C–D stretches of methyl vinyl sulfide, deuterated, with 2 quanta

In methyl vinyl sulfide (SMILES C=CSC), with the dihedral C–C–S–C near 160°, take 3 C–D bonds that share their C atom (with D in place of H), namely those of the CD₃ group, and no other motion. With Δrᵢ a bond's extension and Morse parameters a = (1.92, 1.96, 1.96) Å⁻¹, let xᵢ = aᵢΔrᵢ ∈ ℝ, pᵢ = −i∂/∂xᵢ and yᵢ = 1 − exp(−xᵢ). Masses, angles and B3LYP/def2-SVP force constants, rounded, give in cm⁻¹

H = 36p₁² + 37.6(p₂² + p₃²) − 3.43p₁p₂ − 3.38p₁p₃ − 3.68p₂p₃ + 36900y₁² + 34900y₂² + 34700y₃² + 220y₁y₂ + 200y₁y₃ + 310y₂y₃.

With eigenvalues E₀ ≤ E₁ ≤ … counted by multiplicity, enclose the cluster E₄ to E₉, in which the bonds share 2 quanta. All claims are about this model, not about experiment.

Bounds, including derived ones and the highest Ritz value, are rounded outwards (lower ones down, upper ones up), and the fraction paid for each cross term is rounded up. Percentages come from the printed numbers.

Uncoupled, the Morse levels are 2305.125(v + ½) − 36(v + ½)² for bond 1, 2291.061(v + ½) − 37.6(v + ½)² for bond 2 and 2284.487(v + ½) − 37.6(v + ½)² for bond 3. In products of those states the cluster's diagonal energies are 7807.4 for |200⟩; 7862.4 for |110⟩; 7855.8 for |101⟩; 7769.8 for |020⟩; 7838.8 for |011⟩; 7756.6 for |002⟩. Moving one quantum gives elements such as ⟨200|H|110⟩ = −65.7, ⟨200|H|101⟩ = −65.0, ⟨110|H|101⟩ = −48.4, ⟨110|H|020⟩ = −65.6 and ⟨110|H|011⟩ = −47.1; for harmonic bonds 1 and 2 with a single quantum it would be −1.715·31.23 + 110/31.23 = −50.0, where 31.23 is the geometric mean of √(36900/36) and √(34900/37.6). The eigenvalues of this block are the usual local-mode estimate, and are not bounds.

To count levels, pay for each cross term out of its two squares (2|ab| ≤ a² + b²). That leaves (0.907, 0.904, 0.905) of the pᵢ² terms and (0.993, 0.991, 0.992) of the yᵢ² terms, so H is at least a sum of Morse oscillators with levels 2187.624(v + ½) − 32.652(v + ½)² for bond 1, 2168.491(v + ½) − 33.9904(v + ½)² for bond 2 and 2164.556(v + ½) − 34.028(v + ½)² for bond 3. It gives E₄ ≥ 7360.1, which is 263 too low. But it has just 10 states with at most 2 quanta, and the lowest of the others, |003⟩, proves E₁₀ ≥ 9320.4.

That is 1386 above the highest Ritz value in those 10 products, 7934.21, so Temple's inequality, with that Ritz vector's variance, gives E₉ ≥ 7922.56. For the other levels it would divide by spacings inside the cluster. Lehmann's method needs only the outer gap: if (H − λ)(H − 9320.4) is negative on a j-dimensional space, then E_(10−j) > λ. The table gives the distance between Lehmann's and Ritz's bounds before rounding (but with their floating-point margins), for three levels and for the widest in the cluster, which is also given relative to the cluster's spread of 307.

quanta in the basis | functions | E₀ | E₄ | E₉ | widest | widest/spread | time
≤ 2 | 10 | 0.11 | 24 | 12 | 24 | 7.8% | 50 ms
≤ 4 | 35 | 0.00086 | 2.6 | 1.1 | 2.6 | 0.85% | 70 ms
≤ 6 | 84 | 1.0×10⁻⁵ | 0.027 | 0.015 | 0.027 | 0.0088% | 200 ms
≤ 8 | 165 | 3.9×10⁻⁷ | 0.00051 | 0.00027 | 0.00051 | 0.00017% | 400 ms

The best enclosures are 3410.51728 ≤ E₀ ≤ 3410.51729 and the following. The last column is the Ritz state's weight on products with all quanta in one bond, uncertified.

level | enclosure | block's eigenvalue | which is | weight
E₄ | [7623.57307, 7623.57358] | 7631.80 | too high | 0.47
E₅ | [7733.30309, 7733.30351] | 7739.21 | too high | 0.86
E₆ | [7756.51800, 7756.51836] | 7762.41 | too high | 0.78
E₇ | [7890.59926, 7890.59962] | 7894.29 | too high | 0.48
E₈ | [7925.49493, 7925.49521] | 7929.03 | too high | 0.23
E₉ | [7930.48644, 7930.48672] | 7934.15 | too high | 0.17

The same calculation encloses the lower clusters. The lowest 3 levels of a cluster span [153.51, 153.52] with 1 quantum and [132.94, 132.95] with 2. So for these C–D bonds the span provably shrinks from 1 to 2 quanta.

Gaps and ratios use the printed bounds unless stated. Intermediate decimals and uncertified values are each rounded from full precision.